Ground-space overlaps and the gap of a qubit chain with a matrix-product ground state

On an infinite chain with the states |0⟩, |1⟩, Ω has amplitudes ⋯A(s₁)A(s₂)⋯, where
A(0) = [[1,−1], [−1,2]]
A(1) = [[0,1], [1,1]]
In H = Σhᵢ, each h projects 3 adjacent sites on the kernel of their density matrix in Ω. Bound the bulk gap Δ.

All bounds are rounded outwards (lower ones down, upper ones up). Percentages come from the printed bounds.

The entries of A(s₁)A(s₂)A(s₃) give the 3-site states that occur in Ω:
(1,1): 5|000⟩ − 3|001⟩ − |010⟩ − 3|100⟩ + 2|101⟩ + |111⟩
(1,2): −8|000⟩ − |001⟩ + |010⟩ − |011⟩ + 5|100⟩ + |101⟩ + |110⟩ + 2|111⟩
(2,1): −8|000⟩ + 5|001⟩ + |010⟩ + |011⟩ − |100⟩ + |101⟩ − |110⟩ + 2|111⟩
(2,2): 13|000⟩ + 2|001⟩ + 3|011⟩ + 2|100⟩ + |101⟩ + 3|110⟩ + 3|111⟩
They span 4 of 8 dimensions. Products of length 2 span all 2×2 matrices and 3 sites have exactly 4 zero-energy states. So on any longer stretch those differ only by their end indices, and Ω is the infinite chain's only one.

Lower bounds. Let εₘ be the least nonzero level of m consecutive terms with open ends. Terms more than 2 apart commute, so their products are ≥ 0, and ‖h‖ ≤ 1. Squaring the block and adding its translates, as Knabe did, then gives Δ ≥ (mεₘ − 2²)/(m − 2), which no length below makes positive. A semidefinite program also finds a γ for which H² − γH splits into positive m-term pieces and positive distant products, so Δ ≥ γ.
m | largest matrix | εₘ ≥ | unknowns in the program | γ | seconds
3 | 32 | 0.2742 | 78 | 0.142 | 0.03
4 | 64 | 0.2203 | 406 | 0.192 | 0.1
5 | 128 | 0.2027 | 1830 | 0.226 | 3
6 | 256 | 0.1997 | 7750 | 0.2451 | 85
7 | 512 | 0.2028 | – | not run | 0.2
8 | 1024 | 0.2081 | – | not run | 1

The transfer map E(X) = ΣA(s)XA(s)ᵀ is [[1,−1,−1,2], [−1,2,2,−1], [−1,2,2,−1], [2,−1,−1,5]] on X₁₁,X₁₂,X₂₁,X₂₂. From x²(x − 3)(x − 7) = 0 its top eigenvalue is λ = 7, with left eigenvector L = [[1,−1], [−1,2]] and right R = [[1,−1], [−1,2]]. The next in modulus is 3, so the correlation length is 1.18.

Inner products of n-site ground states are entries of Eⁿ:
E²: [[7,−7,−7,14], [−7,10,10,−11], [−7,10,10,−11], [14,−11,−11,31]]
E³: [[49,−49,−49,98], [−49,58,58,−89], [−49,58,58,−89], [98,−89,−89,205]]
E⁴: [[343,−343,−343,686], [−343,370,370,−659], [−343,370,370,−659], [686,−659,−659,1399]]
E⁵: [[2401,−2401,−2401,4802], [−2401,2482,2482,−4721], [−2401,2482,2482,−4721], [4802,−4721,−4721,9685]]
They fix δ = ‖G_XY G_YZ − G_XYZ‖, where G projects on the zero-energy states of adjacent stretches X, Y, Z. Following Fannes, Nachtergaele and Werner, cover the chain by blocks XY of m terms, s = |X| = |Z| sites apart. Each is at least εₘ(1 − G), and those projectors add up to an operator with gap at least 1 − 2δ. Averaging over the s placements gives Δ ≥ (s/m)εₘ(1 − 2δ):
3+2+3 sites: δ ≤ 0.556, no bound
3+3+3 sites: δ ≤ 0.276, Δ ≥ (3/4)·0.2203·0.448 ≥ 0.0740
4+3+4 sites: δ ≤ 0.229, Δ ≥ (4/5)·0.2027·0.542 ≥ 0.0878
4+4+4 sites: δ ≤ 0.102, Δ ≥ (4/6)·0.1997·0.796 ≥ 0.105
5+4+5 sites: δ ≤ 0.0889, Δ ≥ (5/7)·0.2028·0.8222 ≥ 0.119
5+5+5 sites: δ ≤ 0.0384, Δ ≥ (5/8)·0.2081·0.9232 ≥ 0.120
Nachtergaele's martingale method instead sorts an excitation by the leftmost site Z at which it leaves the ground space. If YZ has n sites and m terms, X is infinite and δ√n < 1, then Δ ≥ εₘ(1 − δ√n)²/m:
∞+4+1 sites: δ ≤ 0.124, δ√5 ≤ 0.278, Δ ≥ 0.2742·0.722²/3 ≥ 0.0476
∞+5+1 sites: δ ≤ 0.0569, δ√6 ≤ 0.14, Δ ≥ 0.2203·0.86²/4 ≥ 0.0407
∞+6+1 sites: δ ≤ 0.0253, δ√7 ≤ 0.067, Δ ≥ 0.2027·0.933²/5 ≥ 0.0352
∞+7+1 sites: δ ≤ 0.0111, δ√8 ≤ 0.032, Δ ≥ 0.1997·0.968²/6 ≥ 0.0311
∞+8+1 sites: δ ≤ 0.00476, δ√9 ≤ 0.015, Δ ≥ 0.2028·0.985²/7 ≥ 0.0281
∞+9+1 sites: δ ≤ 0.00205, δ√10 ≤ 0.007, Δ ≥ 0.2081·0.993²/8 ≥ 0.0256

One site has density matrix [[47,−3], [−3,2]]/49. A single mode Σₓe^(ikx)(Oₓ − ⟨O⟩)Ω is orthogonal to Ω, so Δ is at most its energy f/S, where f and S are the Fourier sums over all x of ⟨O₀†HOₓ⟩ and of the connected Cₓ = ⟨O₀†Oₓ⟩. Cₓ and S come from unrounded values. Leaving out each O that repeats a bound:
O | ⟨O⟩ | C₀, C₁, C₂ | f | k | S | Δ ≤
|0⟩⟨0| | 47/49 | 94/2401, 45/2401, 9/2401 | 0.0612 + 0.0445 cos k − 0.00401 cos 2k | 0 | 431/4802 | 1.14
|0⟩⟨1| | −3/49 | 89/2401, 12/2401, 36/2401 | 0.045985 − 0.019082 cos k + 0.022767 cos 2k | 0 | 239/2401 | 0.499
|1⟩⟨0| | −3/49 | 0.955, 12/2401, 36/2401 | 1.2383 − 0.34179 cos k + 0.035134 cos 2k | 0 | 1.0179 | 0.916
Optimizing a plane wave of one tensor that replaces the A's on 1, 2, 3, 4, 5, 6 sites (4, 8, 16, 32, 64, 128 parameters, 0.1 s) gives Δ ≤ 0.261, 0.257, 0.256, 0.2551, 0.2549, 0.2549 at k = 0.

So 0.2451 ≤ Δ ≤ 0.2549, a width of 3.8% of the upper bound. Overlapping blocks reach 47% of the upper bound, and the martingale method 19%.